Exactly solvable pieces for the SU(4) Heisenberg model on a partly triangle-decorated triakis triangular lattice, J = (1, 1/2, 1/3, 1)

SU(4) spins, each with four colours, sit on the infinite triakis triangular lattice with an extra site joined to both ends of each bond of one kind. Its 2D cell has nine sites (A, B1, B2, C1 to C6), and A(1,0) is A shifted by (1,0) cells. Each cell's 21 bonds form four symmetry classes:
class 1, J₁ = 1: A–A(1,0), A–A(0,1), A–A(1,−1) (original bonds, making a connected net)
class 2, J₂ = 1/2: A–B1, A–B1(−1,0), A–B1(0,−1), A–B2, A–B2(1,0), A–B2(0,1) (original bonds, making a connected net)
class 3, J₃ = 1/3: A–C1, A–C2, A–C3(−1,0), A–C4(0,−1), A–C5, A–C6 (making six-arm stars)
class 4, J₄ = 1: B1–C1, B1–C3, B1–C4, B2–C2(−1,0), B2–C5(0,−1), B2–C6 (making three-arm stars)
H = Σ J Pᵢⱼ counts each bond once, and Pᵢⱼ swaps two sites' colours. Bound the ground-state energy per site, e.

Decimal bounds are rounded outwards (lower ones down, upper ones up). Gaps and percentages come from the printed numbers.

Let pₖ be the mean of ⟨P⟩ over class k. The classes have 1/3, 2/3, 2/3 and 2/3 bonds per site, so e = (1/3)p₁ + (1/3)p₂ + (2/9)p₃ + (2/3)p₄. An operator inequality on a small piece, averaged over its symmetry copies, constrains p₁, p₂, p₃ and p₄ in any state. Minimizing e under such constraints gives a lower bound. A piece's sites are numbered as listed. The sum C of all swaps within a set equals Σ (column − row) over the boxes of its Young diagram, which has at most four rows, and subsets' diagrams combine by the Littlewood–Richardson rule. Diagrams are given by row lengths, in the order of the C terms.

Single bonds allow −1 ≤ p₁, p₂, p₃, p₄ ≤ 1, so e ≥ −14/9, with the optimum p = (−1, −1, −1, −1).

Stars.
(a) On the four-arm star {B1, A, C1, C3, C4}, P₁₂+P₁₃+P₁₄+P₁₅ = C(1…5) − C(2…5) has minimum −3, at [2,1³] [2,1,1] (C = −5, −2), and next −2, for example at [2,2,1] [2,2] (C = −2, 0). Its bonds 1–2 (class 2) and 1–3, 1–4, 1–5 (class 4) give p₂ + 3p₄ ≥ −3, which the last optimum's −4 violates.
(b) On the six-arm star {A, A(1,0), A(−1,0), A(0,1), A(0,−1), A(1,−1), A(−1,1)}, P₁₂+P₁₃+P₁₄+P₁₅+P₁₆+P₁₇ = C(1…7) − C(2…7) has minimum −3, at [2³,1] [2³] (C = −6, −3), [3,2,1,1] [3,2,1] (C = −3, 0) and [4,1³] [4,1,1] (C = 0, 3), and next −2. Its six bonds of class 1 give 6p₁ ≥ −3, which the last optimum's −6 violates.
(c) The six-arm star {B1, A, C1, C3, C4, A(1,0), A(0,1)} has the levels of (b). Its bonds 1–2, 1–6, 1–7 (class 2) and 1–3, 1–4, 1–5 (class 4) give 3p₂ + 3p₄ ≥ −3, which the last optimum's −6 violates.
(d) On the twelve-arm star {A, C1, C2, C5, C6, A(1,0), A(−1,0), A(0,1), A(0,−1), C3(−1,0), C4(0,−1), A(1,−1), A(−1,1)}, P₁₂+P₁₃+P₁₄+P₁₅+P₁₆+P₁₇+P₁₈+P₁₉+P₁,₁₀+P₁,₁₁+P₁,₁₂+P₁,₁₃ = C(1…13) − C(2…13) has minimum −3, at [4³,1] [4³] (C = 3, 6), [5,4,3,1] [5,4,3] (C = 6, 9), [5,5,2,1] [5,5,2] (C = 9, 12) and others, and next −2. Its six class-1 and six class-3 bonds give 6p₁ + 6p₃ ≥ −3, which the last optimum's −12 violates.
By (a), (b), (c) and (d), e = (1/6)(p₂ + 3p₄) + (1/54)(6p₁) + (1/18)(3p₂ + 3p₄) + (1/27)(6p₁ + 6p₃) ≥ −1/2 − 1/18 − 1/6 − 1/9 = −5/6, now at p = (−1/2, 0, 0, −1).

Simplices gain nothing, as p = (−1/2, 0, 0, −1) still satisfies all 4 inequalities kept for these pieces, which aren't listed here.

Complete multipartite pieces.
(e) On the complete bipartite graph of 2 + 3 sites {A, B1, C1, A(1,0), A(0,1)}, P₁₃+P₁₄+P₁₅+P₂₃+P₂₄+P₂₅ = C(1…5) − C(3…5) − C(1,2) has minimum −4, at [2,1³] [2,1] [1,1] (C = −5, 0, −1), and next −3, for example at [2,1³] [1³] [2] (C = −5, −3, 1). Its bonds 1–4, 1–5 (class 1), 2–4, 2–5 (class 2), 1–3 (class 3) and 2–3 (class 4) give 2p₁ + 2p₂ + p₃ + p₄ ≥ −4, which the last optimum's −2 satisfies.
They gain nothing, as p = (−1/2, 0, 0, −1) still satisfies all 7 inequalities kept for these pieces. The others aren't listed here.

Pieces with weighted inner bonds gain nothing, as p = (−1/2, 0, 0, −1) still satisfies all 61 inequalities kept for these pieces, which aren't listed here.

Trial states give upper bounds.
A group of n sites, antisymmetrized in n colours, has P = −1 inside. Between groups of n and m sites with s colours in common, ⟨P⟩ = s/(nm).
Colour {A, B2, A(0,−1), C5(0,−1)} with 1,2,3,4, {B1, C1, C3, C4} with 1,2,3,4, {C2} with 1, {C5, B2(0,1), C6(0,1), C2(−1,1)} with 1,2,3,4, {C6} with 1 and {B1(0,1), C1(0,1), C3(0,1), C4(0,1)} with 1,2,3,4, and repeat by (1,0) and (1,−2). Then p₁ = (−1 + 5 × 1/4)/6 = 1/24, p₂ = (2 × (−1) + 10 × 1/4)/12 = 1/24, p₃ = (−1 + 11 × 1/4)/12 = 7/48 and p₄ = (10 × (−1) + 2 × 1/4)/12 = −19/24, so e ≤ −101/216 < −0.4675.
Random colours have e = 7/18, and the trial state gains 185/216 on that.

Each row keeps the pieces above it, except in the last column. Gaps run from the exact fractions above to the −101/216 of the trial state, relative to that gain.
pieces added | inequalities kept for these pieces (the strongest for each left side) | e ≥ | gap | e ≥ from these and single bonds
single bonds | 8 | −1.5556 | 127% | −1.5556
stars | 14 | −0.8334 | 43% | −0.8334
simplices | 4 | −0.8334 | 43% | −1.5556
complete multipartite pieces | 7 | −0.8334 | 43% | −1.2223
pieces with weighted inner bonds | 61 | −0.8334 | 43% | −1.1945
The last column also rests on:
  −p₂ + 2p₃ + 2p₄ ≥ −3, from weights 2 (1–2, 1–3) and −1 (2–3) on the triangle {C1, A, B1}
  −3p₁ + 9p₂ ≥ −6, from weights 3 (1–2, 1–3, 1–4) and −1 (2–3, 2–4, 3–4) on the tetrahedron {B1, A, A(1,0), A(0,1)}
  4p₁ + 3p₂ + 2p₃ + 2p₄ ≥ −7, from weights 2 (1–3, 1–4, 1–5, 2–3, 2–4, 2–5) and −1 (1–2) on the 5-site piece {A, B1, C1, A(1,0), A(0,1)}
  for complete multipartite pieces, e = (1/18)p₃ + (1/2)p₄ + (1/6)(2p₁ + 2p₂ + p₃ + p₄) ≥ −1/18 − 1/2 − 2/3 = −11/9
  for pieces with weighted inner bonds, e = (4/9)p₄ + (1/48)(−p₂ + 2p₃ + 2p₄) + (1/108)(−3p₁ + 9p₂) + (13/144)(4p₁ + 3p₂ + 2p₃ + 2p₄) ≥ −4/9 − 1/16 − 1/18 − 91/144 = −43/36
Of the inequalities kept in all rows together, 78 aren't printed above, as no bound in the table needs them.

So −0.8334 ≤ e ≤ −0.4675. The trial state leaves slack 2/3 in (a), 13/4 in (b), 3/4 in (c) and 33/8 in (d). Multiplied by 1/6, 1/54, 1/18 and 1/27, that is 30%, 16%, 11% and 42% of the gap of 79/216 (99% in all, owing to rounding). With e ≤ −101/216, single bonds and the lettered inequalities force p₁ ≥ −0.500; p₄ ≤ 0.049.

With unweighted pieces alone, the bound depends on the number of colours as follows:
colours | inequalities that decide | e ≥
2 | 3p₄ ≥ −1 (three-arm star); p₂ + 3p₄ ≥ −1 (four-arm star); 3p₁ ≥ 0 (triangle); p₂ + p₃ + p₄ ≥ 0 (triangle) | −4/27
3 | p₂ + 3p₄ ≥ −2 (four-arm star); 6p₁ ≥ −2 (six-arm star); 3p₂ + 3p₄ ≥ −2 (six-arm star); 6p₁ + 6p₃ ≥ −2 (twelve-arm star) | −5/9
4 | p₂ + 3p₄ ≥ −3 (four-arm star); 6p₁ ≥ −3 (six-arm star); 3p₂ + 3p₄ ≥ −3 (six-arm star); 6p₁ + 6p₃ ≥ −3 (twelve-arm star) | −5/6
5 | p₄ ≥ −1 (bond); 6p₁ + 6p₂ ≥ −4 (twelve-arm star); 6p₁ + 6p₂ + 6p₃ ≥ −4 (18-arm star) | −8/9
6 | p₄ ≥ −1 (bond); 6p₁ + 6p₂ ≥ −5 (twelve-arm star); 6p₁ + 6p₂ + 6p₃ ≥ −5 (18-arm star) | −17/18
8 | p₄ ≥ −1 (bond); 6p₁ + 6p₂ ≥ −7 (twelve-arm star); 6p₁ + 6p₂ + 6p₃ ≥ −7 (18-arm star) | −19/18